The Hartree–Fock weight in chromone, from energy moments

Chromone, C₉H₆O₂, has the SMILES O=c1ccoc2ccccc12, whose order numbers its heavy atoms. It is held planar, with these (y, z) in Å: O1 (−2.20, 1.93), C2 (−1.02, 1.61), C3 (0.09, 2.57), C4 (1.37, 2.16), O5 (1.76, 0.87), C6 (0.80, −0.11), C7 (1.25, −1.44), C8 (0.32, −2.46), C9 (−1.06, −2.18), C10 (−1.49, −0.86), C11 (−0.57, 0.19). Hydrogens lie on the outer bisectors, with C–H = 1.09 Å. Ĥ is the Coulomb Hamiltonian of 8 of its 12 valence π electrons (68 electrons in all are frozen) in 8 orbitals: π₃² π₄² π₅² π₆² of Hartree–Fock (RHF) in 6-31G, and the lowest 4 of the 5 virtual π combinations closest to the STO-3G space. Its rounded integrals define a finite-basis problem, not the continuum one. Energies are in mEh, with totals counted from E(RHF) = −493.823 Eh. The Fock levels are π₃ −509, π₄ −388 (32% on C3), π₅ −361 (29% on C11), π₆ −336 (24% on C9), π₇ 140 (24% on C2), π₈ 194 (26% on C6), π₉ 227 and π₁₀ 346 (24% on C2). Percentages are uncertified weights of orbitals on atoms and, below, of vectors in excitations i → a of the RHF determinant (only the largest are listed).

ψ is the lowest of 1764 ¹A′ states (in Cs), with energy E₀. Bound w = |⟨Φ|ψ⟩|², for the RHF determinant Φ, from its Lanczos coefficients a_k (diagonal) and b_k, which encode its energy moments, and a sharp floor under the second level. Bounds are rounded outwards. Widths are taken from the printed bounds; other table entries, intermediate steps and diagnostics use unrounded values.

As exceptions, (V/D)², the share of the variance and the share of the slack come from the printed numbers.

The second ¹A′ level (47% π₆ → π₇), rounded down, is β = 196. A verified Cholesky factorization of Ĥ − β plus a rank-one term proves that only ψ lies below it (this step needs the whole matrix, and is not timed below). So w is Φ's whole weight below 196. These are the heaviest excitations in ψ, each with the norm V and mean energy D of its part of ĤΦ, and the first-order weight (V/D)² (all uncertified):
excitation | coupling V | energy D | (V/D)² | weight in ψ
π₅ π₆ → π₇ π₈ | 49 | 709 | 0.0048 | 0.0051
π₅ π₆ → π₈ π₉ | 53 | 774 | 0.0047 | 0.0042
π₆² → π₈² | 44 | 663 | 0.0044 | 0.0042
π₅² → π₇ π₉ | 35 | 779 | 0.0020 | 0.0037
π₄ π₆ → π₈ π₉ | 35 | 842 | 0.0017 | 0.0034

Their V² make up 19% of the variance, b₁² = 227.01². With a₁ = 0, Cantelli's inequality gives w ≥ 196²/(196² + 227.01²) ≈ 0.427. Next, a₂ = 814.99, so the Ritz values are 407.495 ∓ √(407.495² + 227.01²) = −58.97 and 873.96. As E₀ is below the first, averaging (Ĥ − 873.96)² in Φ gives w ≤ (227.01² + 873.96²)/932.93² ≈ 0.937 (Gauss). For the other side, the pivots of the Lanczos matrix minus β start from d₁ = −196, with d₂ = 814.99 − 196 + 227.01²/196 = 881.9. Closing the chain with a* = β + b₂²/d₂ = 196 + 367.08²/881.9 = 348.8 makes β an eigenvalue, with the levels −87, 196 and 1054.7 (Gauss–Radau) and the lowest eigenvector (1, −0.3830, 0.3227). No spectrum with these moments has less weight below β (Chebyshev–Markov–Stieltjes), so w ≥ 1/(1 + 0.3830² + 0.3227²) ≈ 0.799.

Repeating this for 8 steps (8 ms to find a_k and b_k), the lowest levels also enclose E₀ (Lehmann, Ritz). The last column uses the uncertified w = 0.90924:
k | a_k | b_k | d_k | a* | E₀ ≥ | E₀ ≤ | w ≥ | w ≤ | width/(1 − w)
1 | 0 | 227 | −196 | −67 | −263.0 | 0 | 0.427 | 1 | 6.3
2 | 815 | 367 | 882 | 349 | −87.0 | −58.9 | 0.799 | 0.937 | 1.5
3 | 1334 | 571 | 986 | 527 | −70.8 | −65.6 | 0.884 | 0.918 | 0.37
4 | 1548 | 738 | 1021 | 730 | −68.3 | −66.9 | 0.901 | 0.913 | 0.13
5 | 1857 | 772 | 1127 | 724 | −67.62 | −67.29 | 0.9070 | 0.9103 | 0.036
6 | 1940 | 870 | 1216 | 819 | −67.466 | −67.375 | 0.9086 | 0.9097 | 0.012
7 | 1893 | 957 | 1074 | 1050 | −67.432 | −67.401 | 0.90902 | 0.90942 | 0.0044
8 | 2089 | 915 | 1040 | 1001 | −67.422 | −67.411 | 0.90915 | 0.90931 | 0.0018

At k = 3, 74% of the slack is in the lower bound, whose spectrum puts 0.053 at 196. The true second level has 8.3×10⁻⁶, and the heaviest excited levels have 0.0093 at 465 (9.0% π₆ → π₁₀), 0.0049 at 489 (17% π₄ π₅ → π₇ π₈) and 0.0039 at 591 (12% π₄ π₆ → π₇ π₉), uncertified. Lowering β to 64 or −15 would leave w ≥ 0.816 or 0.537. Knowing E₀ = −67.42 would give Eckart's w ≥ 196/263.42 ≈ 0.744, and Gordon's w ≤ 1/(1 + (67.42/227.01)²) ≈ 0.919, and then [0.890, 0.912] at k = 2, [0.9058, 0.9098] at k = 3 and [0.9083, 0.9094] at k = 4.